An expectation value from energy bounds for a hindered plane rotor

A plane rotor has H = −d²/dθ² + V with V = cos 2θ − (1/4) cos 3θ, on 2π-periodic functions and in units of its rotational constant. E₀ is its lowest energy. Enclose ⟨cos θ⟩₀, the average in the eigenstate of energy E₀.

Bounds are rounded outwards (lower ones down, upper ones up). Gaps and percentages come from the rounded numbers as printed.

The ground state has no node, so work among states even in θ. With c = cos θ ∈ [−1, 1], V = −c³ + 2c² + 3c/4 − 1.

If H + λO ≥ e, then E₀ + λ⟨O⟩₀ ≥ e. With an upper bound on E₀, each sign of λ bounds ⟨O⟩₀ from one side. Here O = c. Take ψ = 1 − 2c²/5, so that ψ′ = (4c/5) sin θ. Averaging over the normalized measure, ⟨cⁿ⁺²⟩/⟨cⁿ⟩ = (n + 1)/(n + 2) and odd moments vanish, so ⟨c²⟩ = 1/2, ⟨c⁴⟩ = 3/8 and ⟨c⁶⟩ = 5/16. Then
  norm = ⟨4c⁴/25 − 4c²/5 + 1⟩ = 3/50 − 2/5 + 1 = 33/50
  kinetic = ⟨−16c⁴/25 + 16c²/25⟩ = −6/25 + 8/25 = 2/25
  potential = ⟨−4c⁷/25 + 8c⁶/25 + 23c⁵/25 − 44c⁴/25 − 8c³/5 + 14c²/5 + 3c/4 − 1⟩ = 1/10 − 33/50 + 7/5 − 1 = −4/25
and E₀ ≤ (2/25 − 4/25)/(33/50) = −4/33 < −0.121.

For real W(θ), integrating ‖ψ′ + Wψ‖² by parts gives H = A†A + U, with A = d/dθ + W and U = V + W′ − W². As A†A ≥ 0, H ≥ inf U, and a number lies under U if the difference can be written with no negative term.

With λ = 1, V becomes −c³ + 2c² + 7c/4 − 1. For W = (−c − 3/5) sin θ,
  W′ = −2c² − 3c/5 + 1 and W² = −c⁴ − 6c³/5 + 16c²/25 + 6c/5 + 9/25
  U = c⁴ + c³/5 − 16c²/25 − c/20 − 9/25
  U + 12/25 = c⁴ + c³/5 − 16c²/25 − c/20 + 3/25 = (c² + c/10 − 1/3)² + (1/60)(c + 1/2)² + 17/3600 ≥ 0
so H + O ≥ −12/25 = −0.48. Hence ⟨O⟩₀ ≥ (−12/25 + 4/33) = −296/825 > −0.359.

With λ = −1/2, V becomes −c³ + 2c² + c/4 − 1. For W = (3c²/10 − 4c/5 + 1/8) sin θ,
  W′ = 9c³/10 − 8c²/5 − 19c/40 + 4/5 and W² = −9c⁶/100 + 12c⁵/25 − 5c⁴/8 − 7c³/25 + 1119c²/1600 − c/5 + 1/64
  U = 9c⁶/100 − 12c⁵/25 + 5c⁴/8 + 9c³/50 − 479c²/1600 − c/40 − 69/320
  U + 4/15 = (c + 1/2)²[(c − 1/2)²[(1 − c)(39/100 − 9c/100) + 1/50] + (13/50)(c − 8/13)²] + (147/2600)(c − 5/42)² ≥ 0
so H − (1/2)O ≥ −4/15 > −0.267. Hence ⟨O⟩₀ ≤ (−4/15 + 4/33)/(−1/2) = 16/55 < 0.291.

So −0.359 ≤ ⟨cos θ⟩₀ ≤ 0.291, a gap of 105% of the observable's standard deviation (0.617). Numerically (uncertified) ⟨cos θ⟩₀ ≈ −0.0264. On the same scale the lower bound misses it by 54%, and the upper by 51%.